Bounds from closed walks for the attractive Hubbard model on a chain with four-rings and four sites per cell at n = 1

Spin-½ electrons move on an infinite one-dimensional lattice with sites A, B, C and D in each cell. Each cell's bonds, with the far end's cell offset in brackets, are of five types:
  α: A–D, with t = 1
  β: B–C, with t = 1
  γ: A–B(1), B–A(1), with t = 1
  δ: B–B(1), with t = 1
  ζ: A–C, with t = 0.5
Coordination numbers are 4 for A, 5 for B, 2 for C, and 1 for D.

  H = −Σ_bonds t T_ij + Σ_sites U d_i,

with T_ij = Σ_σ (c†_iσ c_jσ + h.c.), n_i = n_i↑ + n_i↓ and d_i = n_i↑ n_i↓. Here U = −1. There is n = 1 electron per site, and e is the ground-state energy per site. What do closed walks prove about e and ⟨d⟩?

Bounds are rounded outwards (lower ones down, upper ones up). Gaps come from the printed bounds, as does the percentage after “at least”, which is rounded down.

The Langer–Mattis bound. The lattice is bipartite, so averaging over particle–hole conjugation makes every ⟨n_iσ⟩ = ½. Then b_iσ = (2n_i,−σ − 1)c_iσ has {b, b†} = 1 and ⟨{c, b†}⟩ = 0, so c and b obey Pauli's principle as two orbitals would. Since d = (c†b + b†c)/4 + n_σ/2, H is quadratic in them apart from U/4 per site, and a level ε of the hopping matrix gives the block [[ε, −0.125], [−0.125, 0]] for each spin. Filling the negative levels gives
  e ≥ −0.25 − avg √(ε² + 0.0625),
where avg is the mean over that matrix's spectrum. The Fermi sea in a staggered potential ±Δ, averaged over its sign, has ⟨d_i⟩ = ¼ + m_i², m_i being its staggered shift of ⟨n_i↑⟩. With |U|m² ≥ 2Δm − Δ²/|U|,
  e ≤ −0.25 + Δ² − avg √(ε² + Δ²).

At wave number k the levels solve ε⁴ + (2 cos k)ε³ − (4.25 + 2 cos 2k)ε² − (0.5 cos k)ε + 1 = 0. Let w count the walks of j steps to each site, weighted by the product of their t. Then Σw², averaged over the start, is M_2j = avg ε^2j.
  From A, by j:
    1: 1 on B(−1), D, B(1); 0.5 on C. Σw² = 3.25.
    2: 3.25 on A; 2.5 on B; 1 on A(−2), B(−2), C(−1), C(1), A(2), B(2). Σw² = 22.8125.
    3: 8.75 on B(−1), B(1); 4.125 on C; 4 on A(−1), A(1); 3.25 on D; 2 on B(−3), B(3); 1.5 on C(−2), C(2); 1 on A(−3), D(−2), D(2), A(3). Σw² ≈ 229.20.
    4: 29.625 on B; 22.8125 on A; 17.25 on B(−2), B(2); 12.5 on A(−2), A(2); 10.75 on C(−1), C(1); 4 on D(−1), D(1); 3 on B(−4), B(4); 2.5 on C(−3), C(3); 2 on A(−4), A(4); 1 on D(−3), D(3). Σw² ≈ 2609.3.
  From B, by j:
    1: 1 on A(−1), B(−1), C, A(1), B(1). Σw² = 5.
    2: 5 on B; 2.5 on A; 2 on B(−2), B(2); 1.5 on C(−1), C(1); 1 on A(−2), D(−1), D(1), A(2). Σw² = 47.75.
    3: 12 on B(−1), B(1); 8.75 on A(−1), A(1); 6.25 on C; 3 on B(−3), B(3); 2.5 on C(−2), D, C(2); 2 on A(−3), A(3); 1 on D(−2), D(2). Σw² = 526.9375.
    4: 47.75 on B; 29.625 on A; 28.25 on B(−2), B(2); 17.25 on A(−2), A(2); 16.375 on C(−1), C(1); 8.75 on D(−1), D(1); 5 on B(−4), B(4); 4 on C(−3), C(3); 3 on A(−4), A(4); 2 on D(−3), D(3). Σw² ≈ 6146.4.
  From C, by j:
    1: 1 on B; 0.5 on A. Σw² = 1.25.
    2: 1.5 on B(−1), B(1); 1.25 on C; 1 on A(−1), A(1); 0.5 on D. Σw² = 8.3125.
    3: 6.25 on B; 4.125 on A; 2.5 on B(−2), B(2); 2 on C(−1), C(1); 1.5 on A(−2), A(2); 1 on D(−1), D(1). Σw² = 83.078125.
    4: 16.375 on B(−1), B(1); 10.75 on A(−1), A(1); 8.3125 on C; 4.125 on D; 4 on B(−3), B(3); 3.25 on C(−2), C(2); 2.5 on A(−3), A(3); 1.5 on D(−2), D(2). Σw² ≈ 923.64.
  From D, by j:
    1: 1 on A. Σw² = 1.
    2: 1 on B(−1), D, B(1); 0.5 on C. Σw² = 3.25.
    3: 3.25 on A; 2.5 on B; 1 on A(−2), B(−2), C(−1), C(1), A(2), B(2). Σw² = 22.8125.
    4: 8.75 on B(−1), B(1); 4.125 on C; 4 on A(−1), A(1); 3.25 on D; 2 on B(−3), B(3); 1.5 on C(−2), C(2); 1 on A(−3), D(−2), D(2), A(3). Σw² ≈ 229.20.
    5: 29.625 on B; 22.8125 on A; 17.25 on B(−2), B(2); 12.5 on A(−2), A(2); 10.75 on C(−1), C(1); 4 on D(−1), D(1); 3 on B(−4), B(4); 2.5 on C(−3), C(3); 2 on A(−4), A(4); 1 on D(−3), D(3). Σw² ≈ 2609.3.
Carried on to j = 6, this gives M_2 = (3.25 + 5 + 1.25 + 1)/4 = 2.625, M_4 = (22.8125 + 47.75 + 8.3125 + 3.25)/4 = 20.53125, M_6 = 27585/128, M_8 ≈ 2477.1, M_10 ≈ 29586 and M_12 ≈ 360930. Numbers marked ≈ are rounded from exact fractions, which the later steps use.

In x = ε², the square root has negative even derivatives and positive odd ones. So Gauss's quadrature overestimates its mean, and Radau's, with an extra node at x = 0, underestimates it.
  One Gauss node, at M_2: e ≥ −0.25 − √(2.625 + 0.0625) ≥ −1.8894.
  One Radau node, at M_4/M_2 = 219/28 with weight M_2²/M_4 = 49/146, and Δ = 0.4: −0.25 + 0.16 − (97/146) × 0.4 − (49/146)√(219/28 + 0.16) gives e ≤ −1.3039.
More nodes are zeros of the orthogonal polynomials P_(j+1) = εP_j − a_j P_(j−1), with a_j = 2.625, 291/56, 2734/679, 339948/132599, ≈3.4459, ≈3.5812. An equation with ≈ has rounded coefficients, and the nodes solve the exact one. Each sum is of weight × square root, and its bound is certified from unrounded values.
  Gauss, to M_6: 388x² − 4597x + 4101 = 0 at 0.97182 and 10.87612; 0.83308 × 1.01702 + 0.16692 × 3.30736 ≈ 1.39932, so e ≥ −1.6494.
  Radau, to M_8, Δ = 0.26: 5468x² − 78803x + 167439 = 0 at 2.59038 and 11.82129; 0.43506 × 0.26000 + 0.43910 × 1.63033 + 0.12584 × 3.44803 ≈ 1.26289, so e ≤ −1.4452.
  Gauss, to M_10: x³ − 17.858x² + 71.448x − 36.421 ≈ 0 at 0.59541, 4.98068 and 12.28144; 0.71006 × 0.81112 + 0.18610 × 2.24570 + 0.10384 × 3.51339 ≈ 1.35870, so e ≥ −1.6087.
  Radau, to M_12, Δ = 0.21: x³ − 21.439x² + 123.06x − 146.08 ≈ 0 at 1.59962, 7.25996 and 12.57917; 0.32659 × 0.21000 + 0.48195 × 1.28208 + 0.10422 × 2.70260 + 0.08724 × 3.55292 ≈ 1.27810, so e ≤ −1.4840.
Walks of 16 steps give −1.5923 ≤ e ≤ −1.5046, and of 24 steps give −1.5861 ≤ e ≤ −1.5313, and of 32 steps give −1.5850 ≤ e ≤ −1.5407, in <0.1 s. By Radau's rule the lower formula is at most −1.5832.

Anderson's bound instead spreads one cell of H − μN over equivalent terms of an operator h on the sites B0 A1 B1 C1 D1 B2, numbered from 1, and takes its lowest level over all particle numbers. Sites are named by position, so B1 is site B of cell 1. The best weights, at μ = −0.5, round to
  h = −T_25 − T_34 − 2(T_12 + T_26)/2 − (T_13 + T_36)/2 − 0.5 T_24 − d_2 − d_3 − d_4 − d_5 + 0.5 n_2 + 0.5 n_3 + 0.5 n_4 + 0.5 n_5.
With 0, 1, 2, … electrons the lowest levels are about 0.00, −1.70, −3.58, −4.02, −4.806, −4.806, −4.806, −4.806, −4.806, −4.02, −3.58, −1.70, 0.00. The proved minimum gives e ≥ [−4.8061 − 0.5 × 4]/4 ≥ −1.7016.
Below, U varies, and the best bounds' gap is relative to U/2 minus the upper bound.
U | Langer–Mattis | cluster | upper bound | gap
−0.25 | −1.3629 | −1.4809 | −1.3523 | 0.86%
−0.5 | −1.4325 | −1.5514 | −1.4150 | 1.5%
−1 | −1.5850 | −1.7016 | −1.5407 | 4.3%
−2 | −1.9319 | −2.0360 | −1.8072 | 15%
−4 | −2.7269 | −2.7953 | −2.5317 | 37%
The cluster is better in no row. At large |U| the two formulas tend to U/2 − 5.25/|U| and U/2 − 2.625/|U|.

At U = −1, a matrix-product state of bond dimension 100 improves the upper bound to −1.5673, so at least 60% of the gap between the two 32-step bounds lies on the upper side. Thus −1.5850 ≤ e ≤ −1.5673. The lower bound comes from walks of 32 steps, by a separate certificate that is not shown. Since e is concave in U with slope ⟨d⟩, the chord to U = −0.25 gives ⟨d⟩ ≥ (−1.3629 + 1.5673)/0.75 ≥ 0.272, and that to U = −2 gives ⟨d⟩ ≤ (−1.5673 + 1.9319)/1 ≤ 0.365. Uncertified, the lower formula's slope is 0.321, and the best trial state has 0.295.